The saturation field of the ionic Hubbard model on the distorted diamond chain

Spin-½ electrons move on an infinite one-dimensional lattice with sites A, B and C in each cell. Each cell's bonds, with the far end's cell offset in brackets, are of two types:
  α (strong sides): A–B, C–A(1), with t = 1
  β (weak sides): A–C, B–A(1), with t = 0.7
Coordination numbers are 4 for A, and 2 for B and C.

  H = −Σ_bonds t T_ij + Σ_sites [U d_i + ε n_i],

with T_ij = Σ_σ (c†_iσ c_jσ + h.c.), n_i = n_i↑ + n_i↓ and d_i = n_i↑ n_i↓. Here U = 6; ε = −1 on A; ε = 1 on B and C. There is n = 1 electron per site. A field adds −ω times the total Sᶻ. What is the least ω = ω_c at which the state with all spins up is a ground state?

Bounds are rounded outwards (lower ones down, upper ones up), and Lanczos's values of Δ up. Percentages come from the printed bounds.

A lower bound on ω_c. The polarized state cannot hop, and is an eigenstate of H with energy 1/3 per site. If one flipped spin changes H by Δ, a dilute gas of them wins for ω < −Δ. Apply 2 S⁻_A − S⁻_B − S⁻_C, summed over the cells R with phase exp(ikR) at k = 0. Lanczos's recursion from this state has the diagonal elements 0, 6, 6, 6, 6 and squared couplings 8.94, 91201/7450, ≈2.8619, ≈12.506. Numbers marked ≈ are rounded from exact fractions, which the later steps use. Two vectors give Δ = 3 − √(9 + 8.94) ≤ −1.2355, and further ones −1.5179, −1.5349 and −1.5401.
A larger basis has every configuration, up to translation, that H reaches in a few steps from a flip within one site. With 113 of them, the lowest Δ is about −1.541 at k = 0, −1.520 at π/6, −1.458 at π/3, −1.363 at π/2, −1.246 at 2π/3, −1.133 at 5π/6 and −1.080 at π. At k = 0 the proved bounds are:
steps | configurations | ω_c is at least
1 | 11 | 1.3198
2 | 23 | 1.5198
3 | 31 | 1.5377
4 | 41 | 1.5402
6 | 59 | 1.5406
Going on to 113 configurations adds nothing at this precision.
The flip can also fall apart. A hole at k = 0 changes H by at most −2.6038, and a distant down electron at k = 0 by at most 3.3962, which together prove nothing.

An upper bound. Spread the terms of one cell of H − ωSᶻ − μ Σ n_i over equivalent places in a cluster operator h, or in several (I, II, …). The whole is then a positive sum of symmetric copies of these, so if all spins up is lowest in each, it is an exact ground state. The table has the least ω for which this was proved, with each type of term's total shared equally and with the shares optimized. In equal sharing, each of several clusters counts once for every symmetric copy that it has per cell. The equivalent sites are B ~ C. Sites are named by position, so B1 is site B of cell 1.
row | sites | bonds | equal weights | optimized | excess over 1.5406 | seconds
(a) | A0 B0; A0 C0 | 1α; 1β | 3.425 | 2.687 | 74% | <0.1
(b) | A0 B0 C0 | 1α 1β | 2.518 | 2.398 | 56% | <0.1
(c) | A0 B0 A1 | 1α 1β | 2.219 | 2.037 | 32% | <0.1
(d) | A0 B0 C0 A1 | 2α 2β | 1.877 | 1.877 | 22% | <0.1
(e) | A0 B0 C0 A1 B1 | 3α 2β | 2.043 | 1.766 | 15% | 0.4
(f) | C0 A1 B1 C1 A2 B2 | 4α 2β | 2.146 | 1.720 | 12% | 0.8
(g) | A0 B0 C0 A1 B1 C1 | 3α 3β | 2.219 | 1.676 | 8.8% | 1
(h) | A0 B0 C0 A1 B1 C1 A2 | 4α 4β | 2.038 | 1.590 | 3.2% | 3

Row (a), with sites numbered from 1 as listed, has bonds α 12 in I and β 12 in II. At ω = 2.69 and μ = 4.739, take
  h on I = −2 T_12 + 3.533 d_1 + 7.055 d_2 − 3.379 n_1 − 4.398 n_2 − 1.582 Sᶻ_1 − 3.164 Sᶻ_2.
  h on II = −1.4 T_12 + 2.467 d_1 + 4.945 d_2 − 2.36 n_1 − 3.08 n_2 − 1.108 Sᶻ_1 − 2.216 Sᶻ_2.
All spins up has −10.15 and −7.102. With Sᶻ lower by ½, 1, 3/2, … the lowest levels exceed that by about 0.001, 0.002, 2.79, 4.75 on I; 0.001, 0.002, 1.96, 3.32 on II. So ω_c ≤ 2.69. The table's 2.687 has a separate certificate, not shown, with less rounded coefficients.

Row (b) has bonds α 12, β 13. At ω = 2.4 and μ = 1.707, take
  h = −2 T_12 − 1.4 T_13 + 6 d_1 + 7.984 d_2 + 4.016 d_3 − 2.707 n_1 − 1.446 n_2 + 0.032 n_3 − 2.4 Sᶻ_1 − 2.825 Sᶻ_2 − 1.975 Sᶻ_3.
All spins up has −7.721. The levels exceed that by about 0.12, 0.003, 0.82, 2.26, 5.08, 7.20. So ω_c ≤ 2.4. The table's 2.398 has a separate certificate.

Row (f) has bonds α 12 23 45 56, β 24 35. At ω = 1.72 and μ = 3.317, take
  h = −0.485(T_12 + T_56)/2 − 1.515(T_23 + T_45)/2 − 1.4(T_24 + T_35)/2 + 6(d_2 + d_5)/2 + 0.045(d_1 + d_6)/2 + 11.955(d_3 + d_4)/2 − 4.317(n_2 + n_5)/2 − 0.039(n_1 + n_6)/2 − 4.595(n_3 + n_4)/2 − 1.72(Sᶻ_2 + Sᶻ_5)/2 − 0.516(Sᶻ_1 + Sᶻ_6)/2 − 2.924(Sᶻ_3 + Sᶻ_4)/2.
All spins up has −11.531. The levels exceed that by about 0.05, 0.00004, 0.07, 0.15, 0.33, 0.49, 0.98, 1.23, 2.66, 2.93, 4.74, 5.16. So ω_c ≤ 1.72.

Row (g) has bonds α 12 34 45, β 13 24 46. At ω = 1.68 and μ = 2.902, take
  h = −0.302 T_12 − 1.072 T_34 − 0.626 T_45 − 0.34 T_13 − 0.659 T_24 − 0.401 T_46 − 0.129 d_1 + 6.129 d_4 + 3.884 d_2 + 5.783 d_3 + 1.49 d_5 + 0.843 d_6 + 0.04 n_1 − 3.942 n_4 − 1.298 n_2 − 1.948 n_3 − 0.369 n_5 − 0.189 n_6 − 0.314 Sᶻ_1 − 1.366 Sᶻ_4 − 0.903 Sᶻ_2 − 1.45 Sᶻ_3 − 0.663 Sᶻ_5 − 0.344 Sᶻ_6.
All spins up has −10.226. The levels exceed that by about 0.0003, 0.002, 0.08, 0.20, 0.48, 0.61, 1.23, 1.49, 2.26, 2.56, 4.61, 5.04. So ω_c ≤ 1.68. The table's 1.676 has a separate certificate.

Row (h) is best, and equal weights reach only 1.877. Result: 1.5406 ≤ ω_c ≤ 1.59. So no larger complex can lie more than 0.0494 per flip below the best of the trial states. The upper bound comes from row (h), by a separate certificate that is not shown.